28 spin-polarized electrons on Haldane's sphere at 2l = 57 with V₁ and V₃ repulsion

N = 28 spin-polarized electrons share the 58 orbitals of one Landau level on a sphere, a finite shell with l = 57/2. That is the value 2l = (9/4) N − 6 of Jain's ν = 4/9 state. With n_m the number of pairs of angular momentum 2l − m (m odd), and Haldane's pseudopotentials V_m as coefficients,
H = n₁ + 0.25 n₃.
Bound the ground-state energy E.

Bounds are rounded outwards (lower ones down, upper ones up), and the certificate's constant down. Gaps come from the printed numbers, and the shares of the excess are rounded to sum to 100%.

The 29 numbers n_m ≥ 0 sum to 378. Spread evenly over the pair states they give 32.07, the mean energy of all 2.9×10¹⁶ states. The occupations 1000011111110000000000111111111110000000000011111111000001 of the L_z orbitals give E ≤ 23.22. An unrestricted determinant (3 s) gives E ≤ 22.50. Gaps to the best upper bound are given as shares of the 9.57 gained below that mean.

Minimizing ⟨H⟩ over mean n_m, under conditions that every state obeys, bounds E from below. The rank-k density multipole has the square G_k = 28 + 2 Σ R_k(m) n_m ≥ 0, where the 6j symbol in R_k(m) = 58(−1)^m{57/2 57/2 57−m; 57/2 57/2 k} makes it a polynomial in x = (57 − m)(58 − m)/1681.5 − 1: R₁ = x, R₂ = (3363 x² + 2 x − 1121)/2240.
The G_k with k ≤ 4 leave the bound at the trivial 0.
With G₁, …, G₅ alone, the minimum 8.20 has n₃ ≈ 32.84, n₅ ≈ 81.36, n₁₇ ≈ 82.77, n₁₉ ≈ 80.52, n₃₇ ≈ 10.95 and n₃₉ ≈ 89.56, where R₅ ≈ −0.425, −0.258, −0.041, −0.205, 0.417, 0.405 and G₁ = G₂ = G₃ = G₄ = G₅ = 0. Dually, with rounded multipliers, every V_m ≥ 0.0751 + 0.2559 R₁ + 0.3631 R₂ + 0.3980 R₃ + 0.2791 R₄ + 0.1481 R₅, and Σ R_k n_m ≥ −14, so E ≥ 378·0.0751 − 14·1.4442 ≥ 8.16.
With G₁, …, G₆ alone, the minimum 12.79 has n₃ ≈ 51.16, n₅ ≈ 47.01, n₁₃ ≈ 7.75, n₁₅ ≈ 131.95, n₃₁ ≈ 59.83, n₃₃ ≈ 58.21 and n₅₇ ≈ 22.10, where R₆ ≈ −0.347, 0.050, −0.117, −0.275, 0.216, 0.060, 1.000 and G₁ = G₂ = G₃ = G₄ = G₅ = G₆ = 0. Dually, again with rounded multipliers, every V_m ≥ 0.1043 + 0.3132 R₁ + 0.4350 R₂ + 0.4557 R₃ + 0.3687 R₄ + 0.2360 R₅ + 0.0969 R₆, so E ≥ 378·0.1043 − 14·1.9055 ≥ 12.74.
With G₁, …, G₈ alone, the minimum 14.38 has n₁ ≈ 11.50, n₃ ≈ 11.54, n₅ ≈ 83.00, n₁₅ ≈ 123.63, n₂₉ ≈ 92.42, n₃₁ ≈ 9.94, n₄₅ ≈ 43.21 and n₄₇ ≈ 2.76, where R₇ ≈ −0.366, −0.142, 0.283, −0.166, −0.252, −0.324, 0.345, 0.163 and G₁ = G₂ = G₃ = G₄ = G₅ = G₆ = G₇ = 0.
With G₁, …, G₁₀ alone, the minimum 14.44 has n₁ ≈ 12.49, n₃ ≈ 7.85, n₅ ≈ 86.61, n₁₅ ≈ 120.31, n₂₇ ≈ 47.19, n₂₉ ≈ 40.74, n₃₉ ≈ 30.93, n₄₁ ≈ 19.72 and n₅₇ ≈ 12.17, where R₁₀ ≈ −0.425, 0.331, −0.094, −0.156, −0.023, −0.216, 0.311, 0.183, 1.000 and G₁ = G₂ = G₃ = G₄ = G₅ = G₆ = G₇ = G₁₀ = 0.
Each row gives the bound, and the multipole that its minimum violates most, both from unrounded n_m.
conditions | E ≥ | gap | worst multipole | time
G_k, k ≤ 4 | 0.00 | 235% | G₅ = −233 | 3 ms
G_k, k ≤ 5 | 8.20 | 149% | G₆ = −151 | 4 ms
G_k, k ≤ 6 | 12.79 | 101% | G₇ = −125 | 5 ms
G_k, k ≤ 8 | 14.38 | 85% | G₁₀ = −102 | 8 ms
G_k, k ≤ 10 | 14.44 | 84% | G₁₁ = −147 | 10 ms
G_k, k ≤ 12 | 14.83 | 80% | G₁₃ = −76 | 20 ms
G_k, k ≤ 16 | 14.90 | 79% | G₁₇ = −48 | 30 ms
G_k, k ≤ 20 | 14.91 | 79% | G₂₂ = −70 | 70 ms
G_k, k ≤ 28 | 15.11 | 77% | G₄₀ = −14 | 0.2 s
G_k, k ≤ 57 | 15.12 | 77% | all ≥ 0 | 2 s

A rounded certificate for the full linear program subtracts
0.1666 G₁ + 0.229 G₂ + 0.2375 G₃ + 0.1943 G₄ + 0.1274 G₅ + 0.0604 G₆ + 0.0189 G₇ + 0.002 G₁₁ + 0.0004 G₁₃ + 0.003 G₁₈ + 0.0075 G₁₉ + 0.0119 G₂₀ + 0.0119 G₂₁ + 0.0109 G₂₂ + 0.0065 G₂₃ + 0.0042 G₂₄ + 0.0003 G₂₅ + 0.0001 G₃₆ + 0.0008 G₄₀
from H, leaving the constant −30.62080 and pair energies ≥ 0.12095. So E ≥ 378·0.12095 − 30.62080 ≥ 15.09. The best trial state's excess of 7.41 over that sits, by unrounded values, in G₄ (20%), G₅ (18%), G₃ (17%), G₆ (10%), G₂ (9%) and n₉ (5%), with the other 21% in smaller terms. The unrounded certificate, which isn't printed, proves the stronger 15.12.

For cubic O, O†O + OO† has no three-body part, so it constrains the n_m too. Its positivity for O = a†a†a† (T1: 81 blocks up to 10×10, 0.5 s) gives 17.76 (gap 50%). Adding O = a†a†a (T2: 85 blocks up to 29×29, 2 s) gives 18.76 (gap 39%). In all, 18.76 ≤ E ≤ 22.50, with the lower bound from the run with T2, whose own certificate isn't printed.

The mean n_m for m ≤ 19 at each optimum, and the structure factor from all the unrounded n_m (uncertified):
m | x | spread evenly | linear program | + T1, T2 | best trial
1 | 0.90 | 25.84 | 5.39 | 8.71 | 14.79
3 | 0.77 | 24.93 | 38.97 | 40.22 | 30.84
5 | 0.64 | 24.01 | 48.47 | 26.16 | 27.37
7 | 0.52 | 23.10 | 0 | 15.95 | 19.97
9 | 0.40 | 22.18 | 0 | 18.51 | 18.91
11 | 0.29 | 21.27 | 34.11 | 24.08 | 21.85
13 | 0.18 | 20.35 | 28.68 | 25.10 | 23.79
15 | 0.07 | 19.44 | 37.71 | 22.34 | 22.54
17 | −0.02 | 18.52 | 21.58 | 18.22 | 19.23
19 | −0.12 | 17.61 | 7.75 | 15.39 | 16.10
G_k/28 for k = 1, …, 12, linear program: 0, 0, 0, 0, 0, 0, 0, 1.01, 5.20, 0.31, 0, 1.01.
+ T1, T2: 0.00, 0.02, 0.05, 0.10, 0.17, 0.28, 0.47, 1.09, 2.01, 1.41, 1.08, 0.87.
Best trial: 0.04, 0.10, 0.18, 0.28, 0.37, 0.46, 0.57, 0.93, 1.55, 0.80, 0.74, 0.75.

Adding ⟨H⟩ ≤ 22.5 and extremizing each quantity proves that every ground state has 8.54 ≤ ⟨n₁⟩ ≤ 19.66, 11.38 ≤ ⟨n₃⟩ ≤ 43.48, 2.62 ≤ ⟨G₉⟩ ≤ 85.24 and G₁ ≤ 24.8. As L(L + 1) = 840.75 G₁, its angular momentum is L ≤ 143, out of a possible 420.